Densest packings on the fcc lattice that avoid given separations

The infinite fcc lattice consists of the integer points (x, y, z) with x + y + z even, with metric R² = x² + y² + z². Each site has an occupation n = 0 or 1. Pairs fall into symmetry classes, and no two particles may form a pair of an excluded class.

class | R² | example | pairs per site
1 | 2 | (0,0,0) to (1,1,0) | 6
2 | 4 | (0,0,0) to (2,0,0) | 3
3 | 6 | (0,0,0) to (2,1,1) | 12
4 | 8 | (0,0,0) to (2,2,0) | 6

Bound the greatest density θ of this hard-core gas, over all configurations, when the excluded classes are {1}, {1, 2}, {1, 2, 3} or {1, 2, 3, 4}.

An inequality that holds in every state of a small cluster can be averaged over all the cluster's symmetry images. That makes it a linear constraint on θ = ⟨n⟩ in any configuration, periodic or not. Below, a, b, c, … are the values on a cluster's sites, in order, and brackets give the classes of their pairs.

Excluding {1}.
On the pair a (0,0,0), b (1,1,0) [excluded], ⟨(1−a)(1−b)⟩ = 1 − 2θ ≥ 0. Hence θ ≤ 1/2.
On the equilateral triangle a (0,0,0), b (1,1,0), c (1,0,1) [all pairs excluded], only one particle fits, so 1 − 3θ ≥ 0. Hence θ ≤ 1/3.
On the regular tetrahedron a (0,0,0), b (1,1,0), c (1,0,1), d (0,1,1) [all pairs excluded], only one particle fits, so 1 − 4θ ≥ 0. Hence θ ≤ 1/4.
With particles only at (0,0,0), with periods (2,0,0), (0,2,0), (0,0,2) (4-site cell, L1₂ order), θ = 1/4 is attained.

Excluding {1, 2}.
On the regular octahedron a (1,0,−1), b (1,−1,0), c (0,0,0), d (2,0,0), e (1,1,0), f (1,0,1) [all pairs excluded], only one particle fits, so 1 − 6θ ≥ 0. Hence θ ≤ 1/6.
With particles only where 3x + 5y − z ≡ 0 mod 12 (6-site cell, space group C2/m), θ = 1/6 is attained.

Excluding {1, 2, 3}.
On a (1,0,−1), b (1,−1,0), c (0,0,0), d (2,0,0), e (1,1,0), f (0,−1,1), g (1,0,1), k (0,1,1) [all pairs excluded], only one particle fits, so 1 − 8θ ≥ 0. Hence θ ≤ 1/8.
With particles only at (0,0,0), with periods (2,2,0), (2,0,2), (0,2,2) (8-site cell, space group Fm-3m), θ = 1/8 is attained.

Excluding {1, 2, 3, 4}.
On a (1,0,−1), b (0,1,−1), c (2,1,−1), d (1,2,−1), e (0,0,0), f (2,0,0), g (1,1,0), k (0,2,0), l (2,2,0), m (1,0,1), o (0,1,1), p (2,1,1), r (1,2,1) [all pairs excluded], only one particle fits, so 1 − 13θ ≥ 0. Hence θ ≤ 1/13.
With particles only where 4x − y + 3z ≡ 0 mod 13 (13-site cell, space group R-3), θ = 1/13 is attained.

excluded classes | sites in the largest cluster that the bound uses | upper bound | packing's density | gap relative to that density
{1} | 4 | 1/4 | 1/4 | 0
{1, 2} | 6 | 1/6 | 1/6 | 0
{1, 2, 3} | 8 | 1/8 | 1/8 | 0
{1, 2, 3, 4} | 13 | 1/13 | 1/13 | 0